A one-dimensional mixture of two Bose gases and one Fermi gas with contact repulsion

Spinless particles fill an infinite line, with ħ = 1, total density 1 and pair potentials λc δ(x − x′). We bound the ground-state energy per particle, E, at λ = 0.05, 0.1, 0.5 and 5.

Species | Density | Mass | c with A | c with B | c with C
A (boson) | 0.1 | 1 | 8 | 4 | 0
B (boson) | 0.7 | 1 | 4 | 4 | 3
C (fermion) | 0.2 | 1 | 0 | 3 | –

Bounds on E and e(γ) are rounded outwards (lower ones down, upper ones up). Gaps come from the printed numbers.

A Lieb–Liniger gas of density n, inverse mass μ and coupling g has the energy density μn³e(γ)/2, with γ = g/(μn). Here e rises from γ at weak coupling to π²/3, and is enclosed from its integral equation, at the unrounded γ. The lowest state of any symmetry is bosonic, so this is a lower bound for any set of species that share μ and g. Split H into such pieces, where the μ's of those that hold a species add to at most its 1/mass, and the g's of those that hold a pair to at most its λc. The pieces' energies add to a lower bound. Like fermions never meet, so their coupling counts as ∞.

λ | Piece | n | μ | g | γ | e(γ) ≥ | Energy
0.05 | AB | 0.8 | 0.54 | 0.05 | 0.116 | 0.09989 | 0.01381
0.05 | BC | 0.9 | 0.457 | 0.15 | 0.365 | 0.2797 | 0.04659
0.05 | A | 0.1 | 0.46 | 0.35 | 7.61 | 2.107 | 0.00048
0.05 | C | 0.2 | 0.543 | ∞ | ∞ | 3.289 | 0.00714
So E ≥ 0.0680. Unused coupling: AB 0.15.
0.1 | AB | 0.8 | 0.35 | 0.1 | 0.357 | 0.2747 | 0.02461
0.1 | BC | 0.9 | 0.648 | 0.3 | 0.514 | 0.3747 | 0.08850
0.1 | A | 0.1 | 0.65 | 0.7 | 10.8 | 2.362 | 0.00077
0.1 | C | 0.2 | 0.352 | ∞ | ∞ | 3.289 | 0.00463
So E ≥ 0.1185. Unused coupling: AB 0.3.
0.5 | AB | 0.8 | 0.23 | 0.5 | 2.72 | 1.275 | 0.0751
0.5 | BC | 0.9 | 0.768 | 1.5 | 2.17 | 1.107 | 0.3099
0.5 | A | 0.1 | 0.77 | 3.5 | 45.5 | 3.018 | 0.0012
0.5 | C | 0.2 | 0.232 | ∞ | ∞ | 3.289 | 0.0031
So E ≥ 0.389. Unused coupling: AB 1.5.
5 | AB | 0.8 | 0.076 | 5 | 82.2 | 3.135 | 0.0610
5 | BC | 0.9 | 0.924 | 15 | 18.0 | 2.672 | 0.8999
5 | A | 0.1 | 0.924 | 35 | 379 | 3.255 | 0.0015
5 | C | 0.2 | 0.076 | ∞ | ∞ | 3.289 | 0.0010
So E ≥ 0.963. Unused coupling: AB 15.

From above, a group of species shares one Lieb–Liniger wavefunction, with μ averaged over its particles and g over its pairs. Groups that overlap are independent, and add the mean field λc n n′ for each two of their species. Separate domains divide the line; n is then the density inside one, and its energy is weighted by its share.

λ | Group | Domain (share) | n | μ | g | γ | e(γ) ≤ | Energy
0.05 | AB | 1 (1) | 0.8 | 1 | 13/64 | 0.254 | 0.2038 | 0.05217
0.05 | C | 1 (1) | 0.2 | 1 | ∞ | ∞ | 3.290 | 0.01316
Mean field adds 0.02100, so E ≤ 0.0864.
0.1 | AB | 1 (1) | 0.8 | 1 | 13/32 | 0.508 | 0.3708 | 0.09492
0.1 | C | 1 (1) | 0.2 | 1 | ∞ | ∞ | 3.290 | 0.01316
Mean field adds 0.04200, so E ≤ 0.1501.
0.5 | A | 1 (0.33) | 10/33 | 1 | 4 | 13.2 | 2.496 | 0.0115
0.5 | C | 1 (0.33) | 20/33 | 1 | ∞ | ∞ | 3.290 | 0.1208
0.5 | B | 2 (0.67) | 70/67 | 1 | 2 | 1.91 | 1.021 | 0.3901
So E ≤ 0.523.
5 | A | 1 (0.24) | 5/12 | 1 | 40 | 96.0 | 3.158 | 0.0274
5 | C | 1 (0.24) | 5/6 | 1 | ∞ | ∞ | 3.290 | 0.2285
5 | B | 2 (0.76) | 35/38 | 1 | 20 | 21.7 | 2.763 | 0.8204
So E ≤ 1.077.

Method | λ = 0.05 | λ = 0.1 | λ = 0.5 | λ = 5
E ≥, pieces of one species (0.09 s per λ) | 0.0527 | 0.0843 | 0.239 | 0.507
E ≥, pieces of up to two species (0.04 s) | 0.0680 | 0.1185 | 0.389 | 0.963
E ≥, pieces of up to three species (0.04 s) | 0.0680 | 0.1185 | 0.389 | 0.963
E ≤, all independent | 0.0878 | 0.1544 | 0.590 | 4.008
E ≤, one group | 1.6450 | 1.6450 | 1.645 | 1.645
E ≤, all apart | 0.1722 | 0.2638 | 0.676 | 1.427
E ≤, best grouping | 0.0864 | 0.1501 | 0.523 | 1.077
best gap/upper bound | 21% | 21% | 26% | 11%